Sharing out the kinetic energy in H₁₂¹¹⁺ as a twisted hexagonal prism

Nuclei 1–6 (charge 1) are at height z = 0.72, 1.2 from the z axis, at azimuths 7.5°, 67.5°, …, 307.5°; nuclei 7–12 (charge 1) are at height z = −0.72, 1.2 from the z axis, at azimuths −7.5°, 52.5°, …, 292.5°. They are held fixed. An electron in ℝ³, at distances r₁, …, r₁₂ from them, has H = −½Δ − 1/r₁ − … − 1/r₁₂ in atomic units. How well do fragments of fewer than 12 nuclei bound its ground energy E from below?

Bounds are rounded outwards (lower ones down, upper ones up), and distances before "or more" down. Gaps, and the percentages of them closed, come from the printed bounds.

The point group D₆ makes all 12 sites equivalent. The distances are
site | to 1–12
1 | 1.2 (×2), 1.47, 1.71, 2.05, 2.08 (×2), 2.39, 2.4, 2.64, 2.78

If H is an average of Hamiltonians with charges on fewer sites, E is at least the average of their ground energies, since H's ground state is a trial state for each of these fragments. If each fragment's weight is shared among its images under D₆, it's enough to match the total charge 12 on {1–12}. Single atoms do best with charge 12 each, which gives E ≥ −72. For more sites, a search with linear programs picks weights, and charges in steps of 0.5. Beyond pairs it skips some sets of sites, favouring the most spread out. Pairs are certified in spheroidal coordinates, larger fragments by Birman–Schwinger.

With nearest-neighbour pairs:
−½Δ − 6/r₁ − 6/r₂ (sites 1.2 apart) ≥ −23.18, weight 1
Its images average to H, so E ≥ −23.18.

With all pairs:
−½Δ − 6/r₁ − 6/r₁₀ (sites 2.78 apart) ≥ −20.16, weight 1
Its images average to H, so E ≥ −20.16.

With triples:
−½Δ − 4/r₁ − 4/r₃ − 4/r₁₁ (sites 2.08, 2.64, 2.39 apart) ≥ −11.85, weight 1
Its images average to H, so E ≥ −11.85.

With quadruples:
−½Δ − 3/r₁ − 3/r₄ − 3/r₉ − 3/r₁₂ (sites 2.4, 2.39, 2.05, 2.05, 2.39, 2.4 apart) ≥ −8.78, weight 1
Its images average to H, so E ≥ −8.78.

With quintuples:
−½Δ − 2/r₁ − 2/r₃ − 2/r₅ − 2/r₇ − 2/r₁₀ (sites 1.47 or more apart) ≥ −6.57, weight 1/5
−½Δ − 2.5/r₁ − 2.5/r₃ − 2.5/r₅ − 2.5/r₇ − 2.5/r₁₀ ≥ −8.70, weight 4/5
The charges add up: (1/5)(10) + (4/5)(12.5) = 12 on {1–12}. So E ≥ −(1/5)(6.57) − (4/5)(8.70) ≥ −8.28.

With sextuples:
−½Δ − 2/r₁ − 2/r₃ − 2/r₅ − 2/r₈ − 2/r₁₀ − 2/r₁₂ (sites 1.70 or more apart) ≥ −7.73, weight 1
Its images average to H, so E ≥ −7.73.

All 12 nuclei together, with 15 Sturmian shells each, give −7.5013 ≤ E ≤ −7.4985 in 4.9 s. Gaps are measured from −7.4985.
fragments | site sets tried | lower | gap/(−E) | previous gap closed | added time
atoms | 1 | −72 | 860% | – | –
nearest-neighbour pairs | 1 | −23.18 | 209% | 76% | 50 ms
all pairs | 9 | −20.16 | 169% | 19% | 0.4 s
triples | 4 | −11.85 | 58% | 66% | 7.0 s
quadruples | 4 | −8.78 | 17% | 71% | 11 s
quintuples | 4 | −8.28 | 10% | 39% | 16 s
sextuples | 4 | −7.73 | 3.1% | 70% | 19 s

By weight, the chosen pairs are 2.78 apart, against 2.00 over all 66 pairs. Searching again without one pair and its equivalents takes −20.16 to −20.28 for {1,10}. The pair bound lets each fragment choose its own state, with these uncertified moments:
state | ⟨−½Δ⟩ | ⟨1/r⟩ at 1–12
{1,10}, charges 6, 6 | 18.0 | 3.18
all 12 | 0.88 | 0.699
On average they pay 18.0 of kinetic energy for 38.2 of attraction, where the real state pays 0.88 for 8.4.

The nuclei repel by at least 35.72, so the −23.18 from nearest-neighbour pairs, unlike the atoms' bound, puts this geometry above −0.5, the energy of hydrogen and 11 distant bare nuclei.